The mixture A₄B in a one-dimensional trap, with contact forces

Four bosons A of mass 4 and one particle B of mass 1 move in ℝ, each with p²/2m + ½mx² (ħ = ω = 1). A pair at distance r has V = 2δ(r) for AA and V = −δ(r) for AB. E is the ground-state energy.

Bounds, including those on the pairs' levels, are rounded outwards (lower ones down, upper ones up). The gap and percentages come from the printed numbers.

The total mass is 16 + 1 = 17. Post's identity makes H − 1/2 a sum of pair terms ½wp² + ½kr² + V, with k = mm′/17 and w = (m + m′)²/(17mm′). For gδ(r) the lowest level is η√(wk), where 2Γ(¾ − η/2)/Γ(¼ − η/2) = −γ and γ = g/(w³k)^¼.
pair | number | k | w | √(wk) | γ | η | level ≥
AA | 6 | 16/17 | 4/17 | 0.4706 | 6.010 | 1.3269 | 0.6244
AB | 4 | 4/17 | 25/68 | 0.2941 | −3.04105 | −4.5975 | −1.3522
So E ≥ 0.5 + 6 × 0.6244 − 4 × 1.3522 = −1.1624.

The internal kinetic energy of A₄ can be reshared, since any normalized mix of pᵢ − P/N, pⱼ − P′/N′ and two species' relative momentum is conjugate to r, with P and P′ their total momenta. A share s from N bosons of total mass M gives like pairs w = 4s/M, and n unlike pairs √w = Σ√(s(N − 1)²/Mn) + √((M + M′)²/17MM′n). A gives 0.53 (was 16/17) to AA and 0.47 (was 1/17) to AB (10 ms to optimize).
pair | w, rounded down | √(wk) | γ | η | level ≥
AA | 0.53 × 1/4 ≥ 0.13250 | 0.35314 | 9.246 | 1.38370 | 0.4886
AB | [√(0.47 × 9/64) + √(17/64)]² ≥ 0.59671 | 0.3747 | −2.11483 | −2.1840 | −0.8184
Now E ≥ 0.5 + 6 × 0.4886 − 4 × 0.8184 = 0.1580.

From above take exp(−½Σar²), with a = 0.18 for AA and 0.56 for AB. A pair has ⟨r²⟩ = (1/2)R and ⟨δ⟩ = 1/√(πR), where R is its resistance in a network of conductances a. Modes within A have stiffness 4 × 0.18 + 1 × 0.56 = 1.28. Energies are rounded up.
pair | R | (1/4)a(1/m + 1/m′) | (1/4)kR | ⟨V⟩ | all such pairs
AA | 2/1.28 ≈ 1.5625 | 0.0225 | 0.3677 | 0.9028 | 7.7580
AB | (3/4)/1.28 + 1/2.240 ≈ 1.0324 | 0.1750 | 0.0608 | −0.5552 | −1.2776
With the centre of mass, E ≤ 6.9804.

So 0.1580 ≤ E ≤ 6.9804. The gap 6.8224 is 89% of the trial state's Σ|⟨V⟩| = 7.64, and resharing closed 16% of Post's. Gaussians of the unrounded widths overshoot the reshared levels by totals of 4.8186 for AA and 1.8740 for AB, leaving 0.1298 for the trial state's extra kinetic energy and rounding. Whether E is above the free 2.5 stays open.

Changing only AB gives:
V for AB | A's share to AB | Post | reshared | upper
δ(r) | 0.037 | 5.648 | 5.653 | 10.413
−0.5δ(r) | 0.17 | 2.992 | 3.087 | 8.031
−2δ(r) | 0.85 | −17.506 | −8.619 | 4.518